Lower bounds from smaller clusters, for charges (−2, −2, +3, −2, +3) of masses (10, 5, 3, 3, 1)

Five point charges move in continuous three-dimensional space, with H = Σ pᵢ²/2mᵢ + Σᵢ<ⱼ qᵢqⱼ/rᵢⱼ and ħ = 1. Particles 1 to 5 have charges −2, −2, +3, −2, +3 and masses 10, 5, 3, 3, 1. E is the bottom of the spectrum, at zero total momentum. Labels such as 13 name groups of particles. Bound E by splitting H.

Bounds are rounded outwards (lower ones down, upper ones up), with each ν in the sums over pairs rounded down. Gaps, and percentages of them, come from the printed numbers.

If H is split into pieces, E is at least the sum of their ground energies. An attraction −g/r with kinetic energy νk²/2, where the momentum k is conjugate to the separation, has the ground energy −g²/(2ν). An isolated pair has ν = 1/mᵢ + 1/mⱼ:
attracting pairs | g | ν | energy alone
13 | 6 | 13/30 | −41.54
15 | 6 | 1.1 | −16.36
23 | 6 | 8/15 | −33.75
25 | 6 | 1.2 | −15
34 | 6 | 2/3 | −27
45 | 6 | 4/3 | −13.5

Drop the repulsions (12, 14, 24, 35) and divide each particle's kinetic energy equally among its attractions. Rounded down, the pairs get ν₁₃ = 0.1611; ν₁₅ = 0.3833; ν₂₃ = 0.2111; ν₂₅ = 13/30; ν₃₄ = 5/18; ν₄₅ = 0.5, so E ≥ −½[36/0.1611 + 36/0.3833 + 36/0.2111 + 36/(13/30) + 36/(5/18) + 36/0.5] ≥ −386.30. Better, particle 1 gives all to 13; 2 gives all to 23; 3 gives 0.65 to 13 and 0.35 to 23; 4 gives all to 34; 5 gives 1/3 to 15, 1/3 to 25 and 1/3 to 45. Then ν₁₃ = ν₂₃ = 0.3166; ν₁₅ = ν₂₅ = ν₃₄ = ν₄₅ = 1/3, and E ≥ −½[2 × 36/0.3166 + 4 × 36/(1/3)] ≥ −329.71.

At zero total momentum p₁ can be eliminated, and any combination Σcₙpₙ with cⱼ − cᵢ = 1 (and c₁ = 0) is conjugate to the separation of i and j. A semidefinite program picks
k₁₃ = 0.5p₂ + p₃ + 0.494p₄ + 0.337p₅, ν₁₃ = 0.331
k₁₅ = 0.213p₂ + 0.132p₃ + 0.234p₄ + p₅, ν₁₅ = 0.53
k₂₃ = −0.624p₂ + 0.376p₃ − 0.003p₄ − 0.157p₅, ν₂₃ = 0.382
k₂₅ = −0.28p₂ − 0.059p₃ + 0.036p₄ + 0.72p₅, ν₂₅ = 0.555
k₃₄ = −0.001p₂ − 0.277p₃ + 0.723p₄ + 0.143p₅, ν₃₄ = 0.449
k₄₅ = 0.015p₂ − 0.049p₃ − 0.384p₄ + 0.616p₅, ν₄₅ = 0.592
To three decimals, Σνk² is 0.299p₂² + 0.432p₃² + 0.433p₄² + 1.099p₅² + 0.199p₂·p₃ + 0.199p₂·p₄ + 0.199p₂·p₅ + 0.199p₃·p₄ + 0.199p₃·p₅ + 0.2p₄·p₅, and twice the kinetic energy is 0.3p₂² + 0.433p₃² + 0.433p₄² + 1.1p₅² + 0.2p₂·p₃ + 0.2p₂·p₄ + 0.2p₂·p₅ + 0.2p₃·p₄ + 0.2p₃·p₅ + 0.2p₄·p₅. Unrounded, the latter minus the former is positive semidefinite. So E ≥ −½[36/0.331 + 36/0.53 + 36/0.382 + 36/0.555 + 36/0.449 + 36/0.592] ≥ −238.40.

A triple can also keep part of a repulsion. Each takes a positive part of the kinetic form, which fixes its three ν (rounded here, with their shares of the isolated values; the rest of each is spent in triples that lack that pair). Its energy is at least inf (hφ)/φ for its Hamiltonian h and any φ > 0 (Barta). Here log φ is a polynomial of 255 terms in compactified distances, and Bernstein expansions verify the infimum. With optimized shares:
135: potential −1.98/r₁₃ − 3.3/r₁₅ + 3.06/r₃₅, with ν₁₃ = 0.1292 (30%), ν₁₅ = 0.3480 (32%), ν₃₅ = 0.1238 (9.3%). Its pair 15 alone would have −15.65, and the triple is above −15.766.
235: potential −2.1/r₂₃ − 2.88/r₂₅ + 3.06/r₃₅, with ν₂₃ = 0.1783 (33%), ν₂₅ = 0.3354 (28%), ν₃₅ = 0.0320 (2.4%). Its pair 25 alone would have −12.36, and the triple is above −12.482.
123: potential −2.28/r₁₃ − 2.58/r₂₃ + 2.92/r₁₂, with ν₁₃ = 0.1576 (36%), ν₂₃ = 0.2018 (38%), ν₁₂ = 0.0075 (2.5%). Its pair 23 alone would have −16.49, and the triple is above −16.606.
134: potential −1.74/r₁₃ − 2.28/r₃₄ + 2.44/r₁₄, with ν₁₃ = 0.1211 (28%), ν₃₄ = 0.2080 (31%), ν₁₄ = 0.0183 (4.2%). Its pair 34 alone would have −12.50, and the triple is above −12.618.
234: potential −1.32/r₂₃ − 1.56/r₃₄ + 1.72/r₂₄, with ν₂₃ = 0.1059 (20%), ν₃₄ = 0.1479 (22%), ν₂₄ = 0.0095 (1.8%). Its pair 34 alone would have −8.227, and the triple is above −8.294.
345: potential −2.16/r₃₄ − 2.64/r₄₅ + 2.88/r₃₅, with ν₃₄ = 0.2470 (37%), ν₄₅ = 0.3660 (27%), ν₃₅ = 0.0204 (1.5%). Its pair 45 alone would have −9.521, and the triple is above −9.591.
125: potential −1.32/r₁₅ − 1.26/r₂₅ + 1.08/r₁₂, with ν₁₅ = 0.2274 (21%), ν₂₅ = 0.2316 (19%), ν₁₂ < 0.0001. Its pair 15 alone would have −3.831, and the triple is above −5.041.
145: potential −1.38/r₁₅ − 1.44/r₄₅ + 1.56/r₁₄, with ν₁₅ = 0.2126 (19%), ν₄₅ = 0.2494 (19%), ν₁₄ = 0.0015 (0.35%). Its pair 15 alone would have −4.479, and the triple is above −4.831.
245: potential −1.86/r₂₅ − 1.92/r₄₅ + 2.28/r₂₄, with ν₂₅ = 0.2851 (24%), ν₄₅ = 0.3088 (23%), ν₂₄ = 0.0019 (0.36%). Its pair 25 alone would have −6.067, and the triple is above −6.105.
So E ≥ −15.766 − 12.482 − 16.606 − 12.618 − 8.294 − 9.591 − 5.041 − 4.831 − 6.105 ≥ −91.34.

From above, 300 correlated Gaussians give E ≤ −68.33, in ball arithmetic. Relative to that energy:
pieces | E ≥ | gap | seconds
pairs, equal shares | −386.30 | 465% | –
pairs, tuned shares | −329.71 | 383% | –
pairs, mixed momenta | −238.40 | 249% | 0.03
triples | −91.34 | 34% | 180
Thus −91.34 ≤ E ≤ −68.33, from the row for triples. Triples close 86% of the gap that pairs leave.

The rest is uncertified. The triples' own trial energies add up to −90.50, so up to about 3.7% of their gap comes from bounding them, and the rest from the splitting. With the repulsions dropped, the best triples would give about −230. In the Gaussian state the repulsion is 21.9 (12), 15.2 (14), 13.3 (24) and 31.0 (35), or 48% of the pairs' gap of 170.07. Each triple's mean in that state exceeds its bound. The last column is the loss, relative to |E|, of the best splitting without that triple and its copies.
triple | mean | excess, over all copies | loss without it
135 | −13.527 | 2.239 | 16%
235 | −9.525 | 2.957 | 13%
123 | −14.533 | 2.073 | 24%
134 | −10.916 | 1.702 | 15%
234 | −6.037 | 2.257 | 8.1%
345 | −5.994 | 3.597 | 11%
125 | −1.451 | 3.590 | 4.8%
145 | −2.362 | 2.469 | 6.0%
245 | −3.984 | 2.121 | 8.6%

The relaxations' optimal ⟨1/r⟩, beside the Gaussian state's:
pairs | coupling | pairs' optimum | triples' optimum | Gaussians
12 | +4 | dropped | 3.2 | 5.48
13 | −6 | 18.1 | 9.7 | 12.0
14 | +4 | dropped | 2.6 | 3.81
15 | −6 | 11.3 | 5.5 | 3.93
23 | −6 | 15.7 | 7.8 | 7.45
24 | +4 | dropped | 2.2 | 3.32
25 | −6 | 10.8 | 4.9 | 4.23
34 | −6 | 13.4 | 6.3 | 4.44
35 | +9 | dropped | 1.9 | 3.44
45 | −6 | 10.1 | 4.2 | 4.30